Building the Kantorovich potential of four electrons on 9 sites of a body-centred cubic lattice

A finite lattice model has four electrons, at most two per site. With coordinates in units of 1/√3, the sites are A (1,2,0), B (3,2,0), C (2,1,1), D (1,0,2), E (1,2,2), F (0,1,3), G (2,1,3), H (0,3,3), J (2,3,3). The Coulomb pair energy 120/r is rounded to w = 120, 104, 73, 63, 60, 48 at squared distances r² = 1, 4/3, 8/3, 11/3, 4, 19/3. A pair on one site has w = 180. The mean occupations are ρ = A 0.2, B 0.3, C 0.6, D 0.6, E 0.4, F 0.7, G 0.4, H 0.2, J 0.6. A plan is a mixture of configurations (lists of occupied sites) with these means, and V is the least mean repulsion of any plan. No quantum state with these occupations has less.

The pair energies are
    A   B   C   D   E   F   G   H   J
A 180 104 120  73 104  63  63  63  63
B     180 120  60  73  48  63  48  63
C         180 120 120  73 104  60  73
D             180 104 120 120  63  63
E                 180 120 120 120 120
F                     180 104 104  73
G                         180  73 104
H                             180 104
J                                 180

Given any potential u on the sites, call a configuration's repulsion minus its sum of u its net energy. If c is the lowest of the 414 net energies, averaging gives V ≥ c + Σ u_i ρ_i. Start from the potential of ρ less the one unit of charge nearest the site (its own first), rounded: u = A 216, B 182, C 281, D 281, E 333, F 261, G 292, H 224, J 227. The lowest is ADGH, with c = 455 − 216 − 281 − 292 − 224 = −558, so V ≥ −558 + 1048.7 = 490.7.

If every lowest configuration has at most k electrons in a set S, but ρ(S) > k, raising u on S by δ gains δ(ρ(S) − k), until a fuller configuration ties. Each step scans many sets for an S with a large gain. It lists the configurations that are lowest, then one that ties with them soonest and its present net energy. A site written twice counts double, and is raised by 2δ.
1. S = FJ has ρ = 1.3 but gets none from ADGH. ADFJ has 2 there, at 455 − 216 − 281 − 261 − 227 = −530, so δ = 28/2 = 14. Now u = (216, 182, 281, 281, 333, 275, 292, 224, 241), c = −558, V ≥ 508.9.
2. S = ABCE has ρ = 1.5 but gets 1 from ADFJ, ADGH, CFGJ. BDEJ has 2 there, at 483 − 182 − 281 − 333 − 241 = −554, so δ = 4. Now u = (220, 186, 285, 281, 337, 275, 292, 224, 241), c = −562, V ≥ 510.9.
3. S = CDEFH has ρ = 2.5 but gets 2 from ADFJ, ADGH, BDEJ, BEFG, CFGJ. BDEH has 3 there, at 468 − 186 − 281 − 337 − 224 = −560, so δ = 2. Now u = (220, 186, 287, 283, 339, 277, 292, 226, 241), c = −566, V ≥ 511.9.
4. S = ABC has ρ = 1.1 but gets 1 from ADFJ, ADGH, BDEH, BDEJ, BEFG, CDFJ, CFGJ. ACFJ has 2 there, at 465 − 220 − 287 − 277 − 241 = −560, so δ = 6. Now u = (226, 192, 293, 283, 339, 277, 292, 226, 241), c = −572, V ≥ 512.5.
5. S = ABCCDEG has ρ = 3.1 but gets at most 3 from ACFJ, ADFJ, ADGH, BDEH, BDEJ, BEFG, CDFJ, CFGJ. BDEG has 4 there, at 540 − 192 − 283 − 339 − 292 = −566, so δ = 6. Now u = (232, 198, 305, 289, 345, 277, 298, 226, 241), c = −590, V ≥ 513.1.
6. S = ACCDEEFGH has ρ = 4.1 but gets at most 4 from ACFJ, ADGH, BDEG, BDEH, BDEJ, BEFG, CDFJ, CFGJ. CEFJ has 5 there, at 579 − 305 − 345 − 277 − 241 = −589, so δ = 1. Now u = (233, 198, 307, 290, 347, 278, 299, 227, 241), c = −594, V ≥ 513.2.

The lowest configurations can now be mixed into ρ, and such a plan attains the bound:
probability | configuration | repulsion | sum of u
0.3 | CDFJ | 120 + 73 + 73 + 120 + 63 + 73 = 522 | 1116
0.1 | ACFJ | 120 + 63 + 63 + 73 + 73 + 73 = 465 | 1059
0.1 | ADGH | 73 + 63 + 63 + 120 + 63 + 73 = 455 | 1049
0.1 | BDEG | 60 + 73 + 63 + 104 + 120 + 120 = 540 | 1134
0.1 | BDEH | 60 + 73 + 48 + 104 + 63 + 120 = 468 | 1062
0.1 | BEFG | 73 + 48 + 63 + 120 + 120 + 104 = 528 | 1122
0.1 | CEFJ | 120 + 73 + 73 + 120 + 120 + 73 = 579 | 1173
0.1 | CFGJ | 73 + 104 + 73 + 104 + 73 + 104 = 531 | 1125
Hence V = 0.3·522 + 0.1·465 + 0.1·455 + 0.1·540 + 0.1·468 + 0.1·528 + 0.1·579 + 0.1·531 = 513.2, which is 311.2 below the mean field, ½Σ_ij w_ij ρ_i ρ_j = 824.4. Relative to that 311.2, the gap was 7.2% initially, 1.4% after step 1, 0.42% after step 3 and 0.032% after step 5.

A state with this density exceeds V by its mean net energy above c. The next configurations are BDEJ (1 above), CFGH (1 above), ACFG (4 above), CEFG (4 above), BDEE (6 above) and BDEF (6 above), which ties with one other. So any state with this density, quantum or classical, whose repulsion is at most 513.3 has at least 90% of its probability on the eight lowest ones.